Moment hierarchy for the mixed-spin (1/2, 2) Heisenberg model on a bond-depleted hyperkagome lattice, J = (0.4, 1)

Spins 1/2 (A sites) and 2 (B sites) sit on an infinite hyperkagome lattice with 1/4 of its bonds removed. Its 3D cell has six sites (A1 to A3, B1 to B3), and B2(−1,0,0) is B2 shifted by (−1,0,0) cells. Each cell's nine bonds form two symmetry classes:
class 1, J₁ = 0.4: A1–B1, A1–B2(−1,0,0), A2–B1(0,−1,0), A2–B3, A3–B2, A3–B3(1,1,1) (making chains)
class 2, J₂ = 1: A1–A2, A1–A3, A2–A3 (making triangles)
H = Σ J Sᵢ·Sⱼ counts each bond once, with ħ = 1. Bound the ground-state energy per site, e.

Bounds and proved ranges are rounded outwards (lower ends down, upper ends up), and a tiny safety margin can shift even round values. Gaps and percentages come from the printed numbers.

Let c₁, c₂ be the means of ⟨S·S⟩ over each class. Then e = 0.4 c₁ + 0.5 c₂. Adding angular momenta shows 2c₁ + 2c₂ ≥ −3 on a four-arm star (A1, A2, A3, B1, B2(−1,0,0)) and 3c₂ ≥ −3/4 on a triangle (A1, A2, A3). Multiplying by 0.2 and 1/30 and summing gives e ≥ −0.6250.

Any state bounds e from above. These repeat a unit along the given cell vectors, perhaps with commuting or disjoint gates on top, so that interval arithmetic can evaluate them on the infinite lattice.
optimized unit | repeated by | e ≤
18 unentangled spins | (1,2,1) (1,−1,0) (0,0,1) | −0.4625 + 10⁻⁶
18 spins with 27 commuting gates exp(−iθSᶻSᶻ), one a bond, in local axes | (1,2,1) (1,−1,0) (0,0,1) | −0.5473
one 10-site and one 8-site cluster | (1,2,1) (1,−1,0) (0,0,1) | −0.5212
one 10-site and one 8-site cluster joined by three 3-site and three 2-site gates | (1,2,1) (1,−1,0) (0,0,1) | −0.5458

The matrix ⟨P†Q⟩ over any list of operators is positive semidefinite in every state. A ground state averaged over symmetries keeps its energy, so entries can be equated under translations and 6 point operations, and many vanish or coincide by spin symmetries and time reversal. Optimizing over the remaining entries, or moments, is a semidefinite program, whose dual certificate is verified in interval arithmetic. Lists are centred on A1 and B1, with 1 included, and reach is the sum of an operator's sites' distances from the centre, in bonds. For example, with A1, B1, A2 as sites 0 to 2, the matrix's real part, summed over components, includes
P \ Q | S₀ | S₁ | S₂ | iS₀×S₁ | iS₀×S₂
S₀ | 3/4 | c₁ | c₂ | −c₁ | −c₂
S₁ | c₁ | 6 | ⟨S₁·S₂⟩ | c₁ | 0
S₂ | c₂ | ⟨S₁·S₂⟩ | 3/4 | 0 | c₂
iS₀×S₁ | −c₁ | c₁ | 0 | 3 − (1/2)c₁ | (1/2)⟨S₁·S₂⟩
iS₀×S₂ | −c₂ | 0 | c₂ | (1/2)⟨S₁·S₂⟩ | 3/8 − (1/2)c₂

rung | operators added (how many at each centre) | moments | e ≥ | relative gap to −0.5473 | uncertified c₁, c₂ | seconds
1 | Sᵢ to reach 1 (5+3) | 6 | −1.0361 | 89% | −2.12, −0.38 | <0.1
2 | Sᵢ to reach 4 (43+33) | 144 | −1.0361 | 89% | −2.12, −0.38 | <0.1
3 | Sᵢ·Sⱼ on bonds to reach 6 (23+20) | 232 | −0.6648 | 21% | −1.35, −0.25 | <0.1
4 | Sᵢ×Sⱼ on bonds to reach 6 (23+20) | 406 | −0.5850 | 6.9% | −1.22, −0.19 | 0.1
5 | rank-2 SᵢSⱼ on bonds to reach 6 (23+20) | 406 | −0.5850 | 6.9% | −1.22, −0.19 | 0.1
6 | products of spins two steps apart to reach 3 (45+21) | 755 | −0.5668 | 3.6% | −1.20, −0.18 | 0.3
7 | three-spin products to reach 4 (64+28) | 1355 | −0.5627 | 2.8% | −1.20, −0.17 | 0.9
8 | Sᵢ to reach 6 (119+113); Sᵢ×Sⱼ on bonds to reach 8 (49+36); products of spins two steps apart to reach 5 (81+87); three-spin products to reach 5 (72+52) | 4280 | −0.5610 | 2.5% | −1.20, −0.16 | 18
Rank 2 is the symmetric traceless part of the tensor product, and pairs two steps apart get all three products. Three-spin products live on connected triples, as Sᵢ(Sⱼ·Sₖ) and Sᵢ·(Sⱼ×Sₖ). The levels of a two-arm star require 2c₁ ≥ −2.5, but rungs 1, 2 and 3 have −4.24, −4.24 and −2.70. Rung 4 has −2.44.

Starting from rung 7's −0.5627, each group of operators is either dropped or extended by one shell, and the extensions' gains were used to choose rung 8:
operators | e ≥ if dropped | next reach (how many) | moments | e ≥ if extended
Sᵢ | −0.5656 | 5 (77+67) | 1854 | −0.5620
Sᵢ·Sⱼ on bonds | −0.5628 | 7 (45+34) | 1564 | −0.5627
Sᵢ×Sⱼ on bonds | −0.5648 | 7 (45+34) | 1773 | −0.5624
rank-2 SᵢSⱼ on bonds | −0.5627 | 7 (45+34) | 1982 | −0.5627
products of spins two steps apart | −0.5642 | 4 (81+63) | 1877 | −0.5618
three-spin products | −0.5668 | 5 (72+52) | 1698 | −0.5626
Dropping three-spin products costs most, 0.0041 or 27% of that rung's gap. Of the extensions that were run, that of products of spins two steps apart gains most, 0.0009 or 5.8% of that rung's gap. Adding Sᵢ·Sⱼ on bonds gained 0.3713 at first, but only 0.0001 of that is lost by dropping them now.

Rung 8 raises the −0.6250 worked out above to −0.5610, with a separate certificate that isn't printed. So −0.5610 ≤ e ≤ −0.5473, which is 0.0848 to 0.0985 below the unentangled state's −0.4625. Diagonalizing 12 sites with periods (1,2,1) (1,0,0) (0,0,1) gives an uncertified −0.5454, which the upper bound rules out for the infinite lattice. Minimizing and maximizing a mean under rung 7 and e ≤ −0.5473 bounds it too.
symmetry-averaged mean | rung 8, uncertified | best trial state | proved range
c₁ | −1.198 | −1.183 | −1.239 to −1.102
c₂ | −0.164 | −0.149 | −0.213 to −0.103
S·S on A1–B3 (2 steps) | 0.472 | not run | 0.185 to 0.728
S·S on A1–B2 (2 steps) | 0.472 | not run | 0.186 to 0.728
S·S on A1–B3(0,1,0) (3 steps) | −0.819 | not run | −1.074 to −0.383
S·S on A1–A2(−1,0,0) (3 steps) | −0.096 | not run | −0.238 to 0.070
S·S on A1–B1(1,0,0) (4 steps) | 0.426 | not run | not run

At other values of J₁, rung 7 and a state with commuting gates, its repeating unit and angles chosen afresh for each row, give these bounds, beside the rung's uncertified means:
J₁ | e ≥ | e ≤ | relative gap | c₁ | c₂ | S·S on A1–B3
−0.2 | −0.2956 | −0.2904 | 1.8% | 0.93 | −0.22 | −0.53
0 | −0.1251 | −0.1249 | 0.16% | −0.08 | −0.25 | −0.01
0.2 | −0.3276 | −0.3162 | 3.6% | −1.14 | −0.20 | 0.47
0.6 | −0.8048 | −0.7861 | 2.4% | −1.22 | −0.15 | 0.48
0.8 | −1.0495 | −1.0273 | 2.2% | −1.23 | −0.14 | 0.48
1.2 | −1.5418 | −1.5123 | 2.0% | −1.23 | −0.12 | 0.47